A parabolic quantum dot with Rashba coupling in a magnetic field

An electron in the continuum plane has H = ½π² + 2r² + 0.25(σ_xπ_y − σ_yπ_x) − 0.25σ_z, with π = p + 1.5(−y, x) for a field B = 3, Pauli matrices σ and ħ = m = e = 1. Enclose E, the lowest level with J = L_z + σ_z/2 = 3/2.

Bounds, including intermediate ones, are rounded outwards (lower ones down, upper ones up). Relative gaps and percentages come from the printed numbers.

The Fock–Darwin frequencies are Ω = √(4 + 2.25) = 2.5 and Ω ± B/2 = 4 and 1. With n₊ and n₋ circular quanta, L_z = n₊ − n₋ and the energy is 2.5 + 4n₊ + n₋ − 0.25σ_z. The coupling raises n₊ while turning ↑ to ↓, with the squared element (0.25·4)²(n₊ + 1)/2.5 = 0.4(n₊ + 1), and raises n₋ while turning ↓ to ↑, with 0.025(n₋ + 1). The sector is a chain with energies aᵢ and bonds bᵢ from i to i + 1:
i | n₊, n₋, spin | aᵢ | bᵢ²
0 | 1, 0, ↑ | 6.25 | 0.8
1 | 2, 0, ↓ | 10.75 | 0.025
2 | 2, 1, ↑ | 11.25 | 1.2
3 | 3, 1, ↓ | 15.75 | 0.05
4 | 3, 2, ↑ | 16.25 | 1.6
5 | 4, 2, ↓ | 20.75 | 0.075

Read as a gauge field, the coupling costs 0.0625, and the diamagnetic inequality gives H ≥ 2 − 0.0625 − 0.25 = 1.6875. Completing a square on each mode instead leaves 2.5 − 0.25 − 0.1 for ↑ and 2.5 + 0.25 − 0.025 for ↓, so H ≥ 2.15.

Cutting the chain gives upper bounds. For lower bounds, Cauchy–Schwarz trades each bond b of the tail for shifts −w and −b²/w of its two sites. If the tail then stays above ε, there are at most as many levels below ε as negative pivots dᵢ = aᵢ − ε − bᵢ²/dᵢ₊₁.

Keep 3 sites, with w alternating between 0.13 and 0.005 from b₂ on. Site 3 becomes 15.75 − 0.005 − 1.2/0.13 ≥ 6.5142307, and site 4 becomes 16.25 − 0.13 − 0.05/0.005 ≥ 6.1200000. Every two sites these rise by 1.9 and 0. At ε = 6.0785644:
  d₂ = 5.1714356 − 0.13 ≈ 5.04144
  d₁ = 4.6714356 − 0.025/5.04144 ≈ 4.6664767
  d₀ = 0.1714356 − 0.8/4.6664767 ≈ 0.000000050
With no negative pivots, E ≥ 6.0785644. The plain cut at ε = 6.0785689 has
  d₂ = 5.1714311
  d₁ = 4.6714311 − 0.025/5.17143 ≈ 4.66659685
  d₀ = 0.1714311 − 0.8/4.66659685 ≈ −0.000000036
With one negative pivot, E ≤ 6.0785689.

Keep 4 sites, with w alternating between 0.005 and 0.11 from b₃ on. Site 4 becomes 16.25 − 0.11 − 0.05/0.005 ≥ 6.1400000000, and site 5 becomes 20.75 − 0.005 − 1.6/0.11 ≥ 6.1995454545. Every two sites these rise by 0 and 1.4. At ε = 6.0785646519:
  d₃ = 9.6714353481 − 0.005 ≈ 9.666435348
  d₂ = 5.1714353481 − 1.2/9.666435348 ≈ 5.0472944464
  d₁ = 4.6714353481 − 0.025/5.0472944464 ≈ 4.666482199385
  d₀ = 0.1714353481 − 0.8/4.666482199385 ≈ 0.000000000054
With no negative pivots, E ≥ 6.0785646519. The plain cut at ε = 6.0785646542 has
  d₃ = 9.6714353458
  d₂ = 5.1714353458 − 1.2/9.67143535 ≈ 5.047358623
  d₁ = 4.6714353458 − 0.025/5.047358623 ≈ 4.666482260064
  d₀ = 0.1714353458 − 0.8/4.666482260064 ≈ −0.000000000016
With one negative pivot, E ≤ 6.0785646542.

In exact arithmetic, with gaps relative to the oscillator energy 2.5:
sites | first w | lower | upper | relative gap | seconds
1 | 0.18 | 6.06 | 6.26 | 0.080 | 0.03
2 | 0.005 | 6.07856 | 6.07874 | 7.2e-5 | 0.04
3 | 0.13 | 6.0785644 | 6.0785689 | 1.8e-6 | 0.04
4 | 0.005 | 6.0785646519 | 6.0785646542 | 9.2e-10 | 0.04

The eigenstate's weights on sites 0 to 3 are about 0.9645, 0.0354, 3.5e-5 and 4.5e-7 (uncertified). They give ⟨σ_z⟩ ≈ 0.929. Second-order perturbation theory from site 0 gives 6.25 − 0.8/4.5 ≈ 6.07222, which is below the best lower bound by 0.25% of 2.5.

The lowest level at six values of J:
J | without the coupling | lower | upper
3/2 | 6.25 | 6.07856 | 6.07857
1/2 | 2.25 | 2.16270 | 2.16271
−1/2 | 2.75 | 2.69720 | 2.69721
−3/2 | 3.75 | 3.65344 | 3.65345
−5/2 | 4.75 | 4.61524 | 4.61525
−7/2 | 5.75 | 5.58090 | 5.58091
Of these, J = 1/2 is the lowest. Any other J has n₊ ≥ 2 or n₋ ≥ 4, so its quanta carry at least 4. Completing squares with a share 0.15 of that energy absorbs the coupling, and leaves at least 2.5 + 0.85·4 + min(−0.25 − 0.1/0.15, 0.25 − 0.025/0.15) ≥ 4.983, so J = 1/2 is the ground state.